Stability against breakup of α p p̄ K⁻ μ⁻

Five point charges move in continuous three-dimensional space, with H = Σ pᵢ²/2mᵢ + Σᵢ<ⱼ qᵢqⱼ/rᵢⱼ and ħ = 1. Particles 1 to 5 are α, p, p̄, K⁻, μ⁻, with charges +2, +1, −1, −1, −1 and masses 35.28, 8.88, 8.88, 4.672, 1 in muon masses, so that energies are in muonic hartree. Only Coulomb forces act, and nothing decays. E is the bottom of the spectrum, at zero total momentum. Labels such as 13 name groups of particles. Is there a bound state, and by how much?

All bounds are rounded outwards (lower ones down, upper ones up). Percentages come from the printed numbers and, except the first trial function's, are rounded down.

By the HVZ theorem the continuum starts at the lowest breakup into two fragments. A trial energy proves binding only against lower bounds on those. A fragment with no attraction counts as 0, and a pair with attraction −g/r and ν = 1/mᵢ + 1/mⱼ has −g²/(2ν). Triples are bounded below by a verified local energy (Barta) or by their pairs, and quadruples by a splitting into triples. Upper bounds come from Gaussians or from their own breakups. Rounded outwards:
13 (α p̄): g = 2, ν = 1/35.28 + 1/8.88, energy [−14.18870, −14.18869]
14 (α K⁻): g = 2, ν = 1/35.28 + 1/4.672, energy [−8.25131, −8.25130]
15 (α μ⁻): g = 2, ν = 1/35.28 + 1, energy [−1.94488, −1.94487]
23 (p p̄): g = 1, ν = 1/8.88 + 1/8.88, energy −2.22
24 (p K⁻): g = 1, ν = 1/8.88 + 1/4.672, energy [−1.53068, −1.53067]
25 (p μ⁻): g = 1, ν = 1/8.88 + 1, energy [−0.44940, −0.44939]
123 (α p p̄): [−14.20752, −14.18869], not shown to be below its pair 13
124 (α p K⁻): [−8.26120, −8.25130], not shown to be below its pair 14
125 (α p μ⁻): [−1.94876, −1.94487], not shown to be below its pair 15
134 (α p̄ K⁻): [−16.95392, −16.91430], at least 19% below its pair 13
135 (α p̄ μ⁻): [−14.71280, −14.68604], at least 3.5% below its pair 13
145 (α K⁻ μ⁻): [−8.78520, −8.76658], at least 6.2% below its pair 14
234 (p p̄ K⁻): [−2.22364, −2.22000], not shown to be below its pair 23
235 (p p̄ μ⁻): [−2.22304, −2.22000], not shown to be below its pair 23
245 (p K⁻ μ⁻): [−1.53344, −1.53067], not shown to be below its pair 24
1234 (α p p̄ K⁻): [−17.12319, −16.91430]
1235 (α p p̄ μ⁻): [−14.79884, −14.72011]
1245 (α p K⁻ μ⁻): [−8.87223, −8.79538]
1345 (α p̄ K⁻ μ⁻): [−17.01607, −16.91430]
2345 (p p̄ K⁻ μ⁻): [−2.22664, −2.22000]

The breakups are:
fragments | their charges | energy
134 + 25 | 0, 0 | [−17.40332, −17.36369]
1345 + 2 | −1, +1 | [−17.01607, −16.91430]
1234 + 5 | +1, −1 | [−17.12319, −16.91430]
135 + 24 | 0, 0 | [−16.24348, −16.21671]
245 + 13 | −1, +1 | [−15.72214, −15.71936]
1235 + 4 | +1, −1 | [−14.79884, −14.72011]
123 + 45 | +2, −2 | [−14.20752, −14.18869]
145 + 23 | 0, 0 | [−11.00520, −10.98658]
235 + 14 | −1, +1 | [−10.47435, −10.47130]
1245 + 3 | +1, −1 | [−8.87223, −8.79538]
124 + 35 | +2, −2 | [−8.26120, −8.25130]
234 + 15 | −1, +1 | [−4.16852, −4.16487]
2345 + 1 | −2, +2 | [−2.22664, −2.22000]
125 + 34 | +2, −2 | [−1.94876, −1.94487]
345 + 12 | −3, +3 | 0
The lowest is 134 + 25.

A first trial function is exp(−Σ aᵢⱼrᵢⱼ²), with a₁₃ = 55, a₁₄ = 6.4, a₁₅ = 0.0072, a₂₃ = 0.038, a₂₄ = 0.018, a₂₅ = 0.22 and the rest zero. Its kinetic energy is (3/2)Σaν ≈ (3/2)(55 × 0.1410 + 6.4 × 0.2424 + 0.0072 × 1.028 + 0.038 × 0.2252 + 0.018 × 0.3267 + 0.22 × 1.113) ≈ 14.36. Each ⟨1/r⟩ is √(8/(πΩ)), where Ω is the pair's resistance in a network of conductances aᵢⱼ: Ω₁₂ = 15.90, Ω₁₃ = 0.01818, Ω₁₄ = 0.1559, Ω₁₅ = 19.31, Ω₂₃ = 15.90, Ω₂₄ = 15.97, Ω₂₅ = 4.417, Ω₃₄ = 0.1741, Ω₃₅ = 19.31, Ω₄₅ = 19.38. The potential energy is 2 × 0.4002 − 2 × 11.84 − 2 × 4.042 − 2 × 0.3631 − 0.4002 − 0.3993 − 0.7593 + 3.824 + 0.3631 + 0.3625 ≈ −28.70. The total, about −14.34, is 18% short of −17.40332.

Sums of such Gaussians, with every aᵢⱼ locally optimized as a random search adds terms, under a growing cap on their widths, give in ball arithmetic the upper bounds U. Margins are relative, and rounded down.
Gaussians | U | margin below −17.40332 | below −17.36369 (no proof) | seconds
1 | −14.350 | −17.6% | −17.4% | 0.1
4 | −16.919 | −2.79% | −2.57% | 0.5
12 | −17.273 | −0.749% | −0.523% | 1.3
35 | −17.35499 | −0.278% | −0.0502% | 2.9
100 | −17.36357 | −0.229% | −6.92×10⁻⁴% | 6.9
300 | −17.36396 | −0.227% | 0.00155% | 31

The best U is 2.7×10⁻⁴ below the fragments' own upper bound, but two upper bounds prove nothing. Binding stays unproved until 134 + 25 can be shown to lie above −17.36396. A separate splitting of H into triples gives E ≥ −18.111, so the binding energy is at most 0.748.

In the last trial state (⟨1/r⟩ is rounded so as to raise the energy, and ⟨r⟩ is uncertified):
pairs | qᵢqⱼ | ⟨1/r⟩ | ⟨r⟩ | ⟨r⟩ of the pair alone
12 | +2 | 0.017110 | 74.4 | –
13 | −2 | 13.555 | 0.113 | 0.106
14 | −2 | 5.6130 | 0.282 | 0.182
15 | −2 | 0.017105 | 74.4 | 0.771
23 | −1 | 0.017109 | 74.4 | 0.338
24 | −1 | 0.017109 | 74.4 | 0.490
25 | −1 | 0.89878 | 1.67 | 1.67
34 | +1 | 4.5086 | 0.311 | –
35 | +1 | 0.017106 | 74.4 | –
45 | +1 | 0.017105 | 74.4 | –